Spectral gap of wires joined as an octahedron

The wires are AB, AC, BC, BD, BF, CE, CF, DE of length 1; AD, AE, DF, EF of length 4. The Hamiltonian is −d²/dx², with ψ continuous and outgoing slopes that add up to zero at each vertex, so λ₁ = 0. Bound the gap λ₂. Then enclose the next levels.

Bounds are rounded outwards (lower ones down, upper ones up). Percentages and ratios come from the printed bounds.

The closed walk AEFDECFBDACBA uses every wire once, so the graph can be cut open into a ring of length 24: λ₂ ≥ π²/144 ≥ 0.0685.

From above, take ψ linear on each wire, with A = 1, B = 0, C = 0, D = 0, E = 0, F = −1.

wire | ℓ | ∫ψ′² | ∫ψ | ∫ψ²
AB | 1 | 1 | 1/2 | 1/3
AC | 1 | 1 | 1/2 | 1/3
AD | 4 | 1/4 | 2 | 4/3
AE | 4 | 1/4 | 2 | 4/3
BC | 1 | 0 | 0 | 0
BD | 1 | 0 | 0 | 0
BF | 1 | 1 | −1/2 | 1/3
CE | 1 | 0 | 0 | 0
CF | 1 | 1 | −1/2 | 1/3
DE | 1 | 0 | 0 | 0
DF | 4 | 1/4 | −2 | 4/3
EF | 4 | 1/4 | −2 | 4/3
all | 24 | 5 | 0 | 20/3

Its mean is zero, so λ₂ ≤ 5/(20/3) = 3/4 ≤ 0.7500.

On all such functions, ∫ψ′² − 0.72∫ψ² has the diagonal (0.1, 3.04, 3.04, 0.1, 0.1, 0.1) and the off-diagonals −1.12 for ℓ = 1 and −0.73 for ℓ = 4. Of its pivots 0.10, −9.50, 10.1, 1.21, 1.14, 0.191, one is negative, so these functions' gap exceeds 0.72. The rest of a general ψ vanishes at the vertices, adds its energy without a cross term, and costs at least π²/16. By Cauchy–Schwarz, 1/λ₂ ≤ 1/0.72 + 16/π², so λ₂ ≥ 0.3322. Dividing the wires into equal elements, the same two arguments give:

length | nodes | lower | upper | width/upper | time
1 | 18 | 0.391 | 0.408 | 4.2% | 2 ms
1/2 | 42 | 0.3940 | 0.3981 | 1.0% | 3 ms
1/4 | 90 | 0.39460 | 0.39560 | 0.25% | 6 ms
1/8 | 186 | 0.39474 | 0.39499 | 0.063% | 20 ms

On a wire of length ℓ, a solution of energy k² is fixed by its end values, which allows an exact count. The number of levels below k² is Σ⌊kℓ/π⌋ plus the number of negative Gaussian pivots of the vertex matrix with diagonal Σ cot kℓ and off-diagonals −1/sin kℓ.

Here every kℓ is below π, so only the pivots count.

k | pivots, A to F | count
0.62831 | 0.00025, −11718, 14.4, 3.40, 2.10, 0.00049 | 1
0.62832 | −4.3×10⁻⁵, 68065, 14.4, 3.40, 2.10, −8.5×10⁻⁵ | 2

The count alone gives 0.394773 ≤ λ₂ ≤ 0.394787, and its lower bound is 5.8 times the first one.

The same count encloses the next levels, here beside Friedlander's lower bound (nπ/48)² and the levels ((n − 1)π/24)² of an interval, which are no bound in general.

n | Friedlander | interval | lower | upper
3 | 0.0385 | 0.0685 | 0.4408 | 0.4409
4 | 0.0685 | 0.154 | 0.6168 | 0.6169
5 | 0.107 | 0.274 | 0.8056 | 0.8057
6 | 0.154 | 0.428 | 1.096 | 1.097
7 | 0.209 | 0.617 | 1.579 | 1.580
8 | 0.274 | 0.840 | 1.695 | 1.696
9 | 0.346 | 1.10 | 2.467 | 2.468
10 | 0.428 | 1.39 | 3.030 | 3.031
11 | 0.518 | 1.71 | 3.222 | 3.223
12 | 0.616 | 2.07 | 3.552 | 3.554